A decomino in the magnetic field B = 1.5

■ · · · ·
■ · · · ·
■ ■ ■ ■ ■
■ ■ ■ · ·

These unit squares have the origin at the picture's lower left corner. Bound the lowest eigenvalue λ₁ of the continuum (−i∇ − A)², with curl A = B and hard walls.

Bounds, including that on |A|, are rounded outwards (lower ones down, upper ones up). Percentages come from the printed bounds.

The flux is 1.5×10/2π = 2.39 quanta. Take A = B(−0.6y + 1.2, 0.4x − 0.7).

hull corner | A/B | squared
(0, 4) | (−1.2, −0.7) | 1.93
(0, 0) | (1.2, −0.7) | 1.93
(3, 0) | (1.2, 0.5) | 1.69
(5, 1) | (0.6, 1.3) | 2.05
(5, 2) | (0, 1.3) | 1.69
(1, 4) | (−1.2, −0.3) | 1.53

So |A| ≤ 1.44B, and by the triangle inequality no √λₙ moves faster than 1.44 per unit of B. If the bound so carried for level n exceeds Ritz value n − 1, Lehmann–Goerisch restores tight lower bounds below n. Each step thus spends at least one level. At B = 0, where Lehmann–Goerisch starts the chain from Liu's bound on a higher level, 3.4227 ≤ λ₁ ≤ 3.4230. Each row carries one bound to the next field, checks it against the Ritz value below it, and encloses λ₁ there.

at the old B | new B | carried bound | Ritz | λ₁
λ₁₉ ≥ 35.36 | 0.19 | (√35.36 − 0.2736)² ≥ 32.18 | λ₁₈ ≤ 31.86 | 3.426 to 3.427
λ₁₈ ≥ 31.58 | 0.24 | (√31.58 − 0.072)² ≥ 30.77 | λ₁₇ ≤ 30.30 | 3.428 to 3.429
λ₁₇ ≥ 30.04 | 0.31 | (√30.04 − 0.1008)² ≥ 28.94 | λ₁₆ ≤ 28.68 | 3.431 to 3.432
λ₁₆ ≥ 28.40 | 0.38 | (√28.40 − 0.1008)² ≥ 27.33 | λ₁₅ ≤ 27.14 | 3.436 to 3.437
λ₁₅ ≥ 26.87 | 0.48 | (√26.87 − 0.144)² ≥ 25.39 | λ₁₄ ≤ 25.10 | 3.443 to 3.445
λ₁₄ ≥ 24.95 | 0.54 | (√24.95 − 0.0864)² ≥ 24.09 | λ₁₃ ≤ 23.96 | 3.449 to 3.450
λ₁₃ ≥ 23.78 | 0.62 | (√23.78 − 0.1152)² ≥ 22.66 | λ₁₂ ≤ 22.49 | 3.458 to 3.459
λ₁₂ ≥ 22.28 | 0.74 | (√22.28 − 0.1728)² ≥ 20.67 | λ₁₁ ≤ 20.51 | 3.473 to 3.474
λ₁₁ ≥ 20.44 | 0.85 | (√20.44 − 0.1584)² ≥ 19.03 | λ₁₀ ≤ 18.91 | 3.489 to 3.490
λ₁₀ ≥ 18.84 | 1.01 | (√18.84 − 0.2304)² ≥ 16.89 | λ₉ ≤ 16.81 | 3.516 to 3.517
λ₉ ≥ 16.72 | 1.09 | (√16.72 − 0.1152)² ≥ 15.79 | λ₈ ≤ 15.69 | 3.531 to 3.532
λ₈ ≥ 15.59 | 1.26 | (√15.59 − 0.2448)² ≥ 13.71 | λ₇ ≤ 13.65 | 3.567 to 3.569
λ₇ ≥ 13.53 | 1.39 | (√13.53 − 0.1872)² ≥ 12.18 | λ₆ ≤ 12.11 | 3.599 to 3.600
λ₆ ≥ 12.06 | 1.42 | (√12.06 − 0.0432)² ≥ 11.76 | λ₅ ≤ 11.69 | 3.606 to 3.608
λ₅ ≥ 11.66 | 1.49 | (√11.66 − 0.1008)² ≥ 10.98 | λ₄ ≤ 10.83 | 3.625 to 3.626
λ₄ ≥ 10.78 | 1.5 | (√10.78 − 0.0144)² ≥ 10.68 | λ₃ ≤ 9.520 | 3.62797 to 3.62821

After 16 steps with 1036 quintic functions (4.3 s), 3.62797 ≤ λ₁ ≤ 3.62821, a width of 0.12% of the magnetic shift, which is about 3.62821 − 3.4227 = 0.20551. Also 6.209 ≤ λ₂ ≤ 6.211 and 9.510 ≤ λ₃ ≤ 9.520. The Landau bound λ₁ ≥ B reaches 41% of λ₁, and the diamagnetic bound, which is the field-free 3.4227, reaches 94%. Uncertified, the field-free state has the position covariance C ≈ [0.332, −0.007; −0.007, 0.140], so its shift B² det C/tr C ≈ 0.221 in the best linear gauge is 1.08 times the true one.